Two-electron density-matrix bounds for thioacrolein (H₂CCHCHS) with C1–H1 at 1.6 Å, (10e, 9o)

The model geometry is planar Cs, with these bond lengths in Å: C1–C2 1.35; C2–C3 1.45; C3–S 1.63; C1–H1 1.09; C1–H2 1.09; C2–H3 1.09; C3–H4 1.10. Angles: C3–C2–C1 122°, S–C3–C2 125°, H3–C2–C1 121°, H1–C1–C2 122°, H2–C1–C2 121°, H4–C3–C2 115°. Dihedrals: S–C3–C2–C1 180°, C3–C2–C1–H1 180°. From there C1–H1 is set to 1.6 Å, the pieces moving rigidly. H is the Coulomb Hamiltonian of 10 electrons in the 9 natural orbitals of a ¹A′ CASSCF/6-31G solution, with 14 inner orbitals (13 a′, 1 a″) kept full. This finite model is defined by its integrals in double precision, and its lower bounds say nothing about the continuum.

Orbitals (Cs labels; main atomic weights):
1 (a′): mixed; S 3s 28%, C3 2s 26%, S 3p 20%
2 (a′): σ(C2–H3); H3 1s 42%, C2 2p 41%
3 (a″): π(C–C, C–S); C2 2p 36%, C3 2p 28%, C1 2p 21%
4 (a′): σ(C1–H1); H1 1s 48%, C1 2p 40%
5 (a″): π(C1–C2, C3–S); S 3p 45%, C1 2p 26%
6 (a″): π*(C1–C2, C3–S); S 3p 32%, C1 2p 31%, C3 2p 27%
7 (a′): σ*(C1–H1); H1 1s 52%, C1 2p 33%
8 (a″): π*(C–C, C–S); C2 2p 40%, C3 2p 29%, C1 2p 21%
9 (a′): σ*(C2–H3); H3 1s 54%, C2 2p 25%

The determinant Φ with occupations |222220000⟩ lies at −513.2334 hartree. E is H's lowest singlet eigenvalue, in millihartree (mEh) from there, and −E will be called the correlation energy. How closely does each positivity condition bound E, and what does it forbid?

Energy bounds are rounded outwards (lower ones down, upper ones up). The gaps and percentages that follow come from the printed numbers, and are rounded down where marked ≥.

⟨H⟩ is linear in the one- and two-electron density matrices (the moments), so its minimum under conditions that every state obeys is a lower bound, here certified in interval arithmetic. The minimizing moments are called the optimum. With annihilators a, occupations n = a†a and their total N, ⟨B†B⟩ ≥ 0 for any linear combination B of monomials aa (D), a†a† (Q) or a†a (G). For aaa (T1) or a†aa (T2), the three-electron terms cancel in ⟨B†B + BB†⟩ ≥ 0. The moments are spin-invariant, and obey the sum rules ⟨X(N − 10)⟩ = ⟨XS_z⟩ = 0 for X = 1 or a†a. So the 10 electrons form 15 singlet and 30 triplet pairs, and the 8 holes 10 and 18. The 906 distinct moments fill blocks of these sizes.
operators | A′ | A″
D, Q, spin 0 | 25 | 20
D, Q, spin 1 | 16 | 20
G, spin 0 | 41 | 40
G, spin 1 | 41 | 40
T1, spin 1/2 | 120 | 120
T1, spin 3/2 | 40 | 44
T2, spin 1/2 | 365 | 364
T2, spin 3/2 | 160 | 164

H couples Φ by V = 87 mEh to a function with occupations |222202000⟩ that lies Δ = 406 above it, so those two alone reach about Δ/2 − √(V² + Δ²/4) = −18. Full CI (2,676 ¹A′ functions) gives a state Ψ with the leading weights |222220000⟩ 0.839, |222202000⟩ 0.043, |221211010⟩ 0.037, |222020200⟩ 0.034, |220220020⟩ 0.0076, |220222000⟩ 0.0071 and occupations 1.997, 1.980, 1.920, 1.913, 1.851, 0.159, 0.087, 0.074, 0.020. Ψ proves E ≤ −124.627 and is numerically exact, so a lower bound's gap to that is its own slack. Among cheaper upper bounds, CISD (121 functions) gives −112.5, CISDT (541 functions) gives −113.0 and CISDTQ (1,395 functions) gives −124.17.

In the ladder, Pauli caps each spin orbital at one electron. An eigenvalue is the least value of a condition's mean square over B with coefficients of norm 1, and the last column has those below −10⁻⁵ of the next two conditions, at each optimum.
conditions | E ≥ | gap | gap over −E | seconds | eigenvalues
D | −4728 | 4603.373 | 3694% | 0.8 | Q −4.0, G −20
D+Pauli | −3480 | 3355.373 | 2692% | 0.8 | Q −1.0, G −7.7
DQ | −766 | 641.373 | 515% | 0.9 | G −2.4, T1 −0.50
DG | −143.57 | 18.943 | 15% | 1.2 | Q −0.056, T1 −0.055
DQG | −136.15 | 11.523 | 9.2% | 1.5 | T1 −0.011, T2 −0.017
DQG+T1 | −128.01 | 3.383 | 2.7% | 3.4 | T2 −0.0035
DQG+T2 | −125.018 | 0.391 | 0.31% | 26 | –
DQG+T1+T2 | −125.018 | 0.391 | 0.31% | 28 | –

D alone lets orbital 1 [mixed] hold 4.90 electrons, and Pauli closes 27% of the D gap.

The D+Pauli optimum violates Q, for example on orbital 1 [mixed]. For B = a†₁↑a†₁↓, B†B = (1−n₁↑)(1−n₁↓) = 1 − n₁↑ − n₁↓ + n₁↑n₁↓ has the mean 0.001 in Ψ, but −0.994 in that optimum. In all, Q closes 81% of the D+Pauli gap. Imposing this inequality alone gives E ≥ −3287, or 7.1% of the gain from Q.

The DQ optimum violates G, for example on orbitals 3 [π(C–C, C–S)], 6 [π*(C1–C2, C3–S)] and 7 [σ*(C1–H1)]. Take B₁ = a†₆↑a₇↓ and B₂ = a†₃↑a₇↓.
rounded mean of | Ψ | DQ
B₁†B₁ = (1−n₆↑)n₇↓ = n₇↓ − n₆↑n₇↓ | 0.037 | 0.152
B₂†B₂ = (1−n₃↑)n₇↓ = n₇↓ − n₃↑n₇↓ | 0.002 | −0.078
B₁†B₂ = −n₇↓a†₃↑a₆↑ | 0.000 | 0.385
The last column's −0.078 for B₂ is already impossible, and the cross term makes it worse. For B = B₁ − B₂, ⟨B†B⟩ = 0.152 − 0.078 − 2×0.385 = −0.696, against 0.039 in Ψ. In all, G closes 98% of the DQ gap. Imposing this 2×2 block alone gains next to nothing. All of G on these 3 orbitals gains next to nothing.

The DG optimum violates Q, for example on orbitals 1 [mixed], 5 [π(C1–C2, C3–S)] and 6 [π*(C1–C2, C3–S)]. Take B₁ = a†₆↑a†₆↓, B₂ = a†₅↑a†₅↓ and B₃ = a†₁↑a†₁↓.
rounded mean of | Ψ | DG
B₁†B₁ = (1−n₆↑)(1−n₆↓) = 1 − n₆↑ − n₆↓ + n₆↑n₆↓ | 0.897 | 0.891
B₂†B₂ = (1−n₅↑)(1−n₅↓) = 1 − n₅↑ − n₅↓ + n₅↑n₅↓ | 0.052 | 0.055
B₃†B₃ = (1−n₁↑)(1−n₁↓) = 1 − n₁↑ − n₁↓ + n₁↑n₁↓ | 0.001 | 0.004
B₁†B₂ = a₆↓a₆↑a†₅↑a†₅↓ = a†₅↑a†₅↓a₆↓a₆↑ | −0.205 | −0.228
B₁†B₃ = a₆↓a₆↑a†₁↑a†₁↓ = a†₁↑a†₁↓a₆↓a₆↑ | −0.024 | −0.061
B₂†B₃ = a₅↓a₅↑a†₁↑a†₁↓ = a†₁↑a†₁↓a₅↓a₅↑ | 0.007 | −0.005
For B = B₁ + 3B₂ + 3B₃, the last column gives ⟨B†B⟩ = 0.891 + 9×0.055 + 9×0.004 − 6×0.228 − 6×0.061 − 18×0.005 = −0.402, against 0.126 in Ψ. In all, Q closes 39% of the DG gap. Imposing this 3×3 block alone gives E ≥ −143.08, or 6.6% of the gain from Q. All of Q on these 3 orbitals gives E ≥ −142.84, or 9.8% of that gain.

The DQG optimum violates T1, for example on orbitals 3 [π(C–C, C–S)], 6 [π*(C1–C2, C3–S)] and 8 [π*(C–C, C–S)]. For B = a₈↑a₆↑a₃↑ (braces are anticommutators), {B†, B} = n₃↑n₆↑n₈↑ + (1−n₃↑)(1−n₆↑)(1−n₈↑) = 1 − n₃↑ − n₆↑ − n₈↑ + n₃↑n₆↑ + n₃↑n₈↑ + n₆↑n₈↑ has the mean 0.001 in Ψ, but −0.003 in that optimum. In all, T1 closes 71% of the DQG gap. Imposing this inequality alone gives E ≥ −136.05, or 1.2% of the gain from T1. All of T1 on these 3 orbitals gives E ≥ −135.89, or 3.2% of that gain.

The DQG optimum violates T2, for example on orbitals 3 [π(C–C, C–S)], 6 [π*(C1–C2, C3–S)] and 8 [π*(C–C, C–S)]. Take B₁ = a†₃↓a₆↑a₃↑ and B₂ = a†₈↓a₈↑a₆↑.
rounded mean of | Ψ | DQG
{B₁†, B₁} = n₃↑(1−n₃↓)n₆↑ + (1−n₃↑)n₃↓(1−n₆↑) = n₃↓ − n₃↑n₃↓ + n₃↑n₆↑ − n₃↓n₆↑ | 0.015 | 0.004
{B₂†, B₂} = n₆↑n₈↑(1−n₈↓) + (1−n₆↑)(1−n₈↑)n₈↓ | 0.004 | −0.001
{B₁†, B₂} = −[n₆↑ + (1−n₆↑)]a†₃↑a†₈↓a₈↑a₃↓ = −a†₃↑a†₈↓a₈↑a₃↓ | −0.005 | −0.006
The last column's −0.001 for B₂ is already impossible, and the cross term makes it worse. For B = B₁ + B₂, ⟨B†B + BB†⟩ = 0.004 − 0.001 − 2×0.006 = −0.009, against 0.009 in Ψ. In all, T2 closes 97% of the DQG gap. Imposing this 2×2 block alone gives E ≥ −135.89, or 2.3% of the gain from T2. All of T2 on these 3 orbitals gives E ≥ −135.61, or 4.9% of that gain.

The DQG+T1 optimum violates T2, for example on orbitals 1 [mixed], 4 [σ(C1–H1)] and 7 [σ*(C1–H1)]. Take B₁ = a†₁↓a₇↓a₇↑ and B₂ = a†₁↓a₄↓a₄↑.
rounded mean of | Ψ | DQG+T1
{B₁†, B₁} = (1−n₁↓)n₇↑n₇↓ + n₁↓(1−n₇↑)(1−n₇↓) = n₁↓ − n₁↓n₇↑ − n₁↓n₇↓ + n₇↑n₇↓ | 0.95144 | 0.94841
{B₂†, B₂} = (1−n₁↓)n₄↑n₄↓ + n₁↓(1−n₄↑)(1−n₄↓) | 0.04096 | 0.04014
{B₁†, B₂} = [(1−n₁↓) + n₁↓]a†₇↑a†₇↓a₄↓a₄↑ = a†₇↑a†₇↓a₄↓a₄↑ | −0.19396 | −0.19579
In the last column the cross term's size exceeds the Cauchy–Schwarz limit √(0.94841×0.04014) = 0.19511. For B = B₁ + 5B₂, ⟨B†B + BB†⟩ = 0.94841 + 25×0.04014 − 10×0.19579 = −0.00599, against 0.03584 in Ψ. In all, T2 closes 88% of the DQG+T1 gap. Imposing this 2×2 block alone gains next to nothing. All of T2 on these 3 orbitals gives E ≥ −127.98, or 1.0% of the gain from T2.

The optima's moments, here and above, are uncertified. In this selection, n with no arrow counts both spins, and S is an orbital's spin.
rounded mean of | Ψ | DQG+T1+T2 | DQG+T1 | DQG | DQ
n₁ | 1.997 | 1.997 | 1.996 | 1.995 | 1.989
n₂ | 1.980 | 1.980 | 1.978 | 1.977 | 1.626
n₃ | 1.920 | 1.920 | 1.920 | 1.914 | 1.160
n₄ | 1.913 | 1.912 | 1.909 | 1.907 | 1.001
n₅ | 1.851 | 1.850 | 1.848 | 1.835 | 0.969
n₆ | 0.159 | 0.160 | 0.164 | 0.174 | 1.053
n₇ | 0.087 | 0.088 | 0.092 | 0.093 | 1.000
n₈ | 0.074 | 0.074 | 0.074 | 0.081 | 0.827
n₉ | 0.020 | 0.020 | 0.020 | 0.023 | 0.374
a†₆↑a†₆↓a₅↓a₅↑ | −0.205 | −0.205 | −0.208 | −0.218 | −0.284
a†₇↑a†₇↓a₄↓a₄↑ | −0.194 | −0.194 | −0.196 | −0.201 | 0.000
a†₈↑a†₈↓a₃↓a₃↑ | −0.094 | −0.094 | −0.099 | −0.125 | −0.082
S₆·S₈ | −0.028 | −0.027 | −0.025 | −0.022 | 0.121
S₃·S₅ | −0.027 | −0.027 | −0.025 | −0.020 | 0.159

So −125.018 ≤ E ≤ −124.627. CISD provably holds at least 112.5/136.15 ≥ 82.6% of the correlation energy by DQG, and 112.5/125.018 ≥ 89.9% by DQG+T1+T2.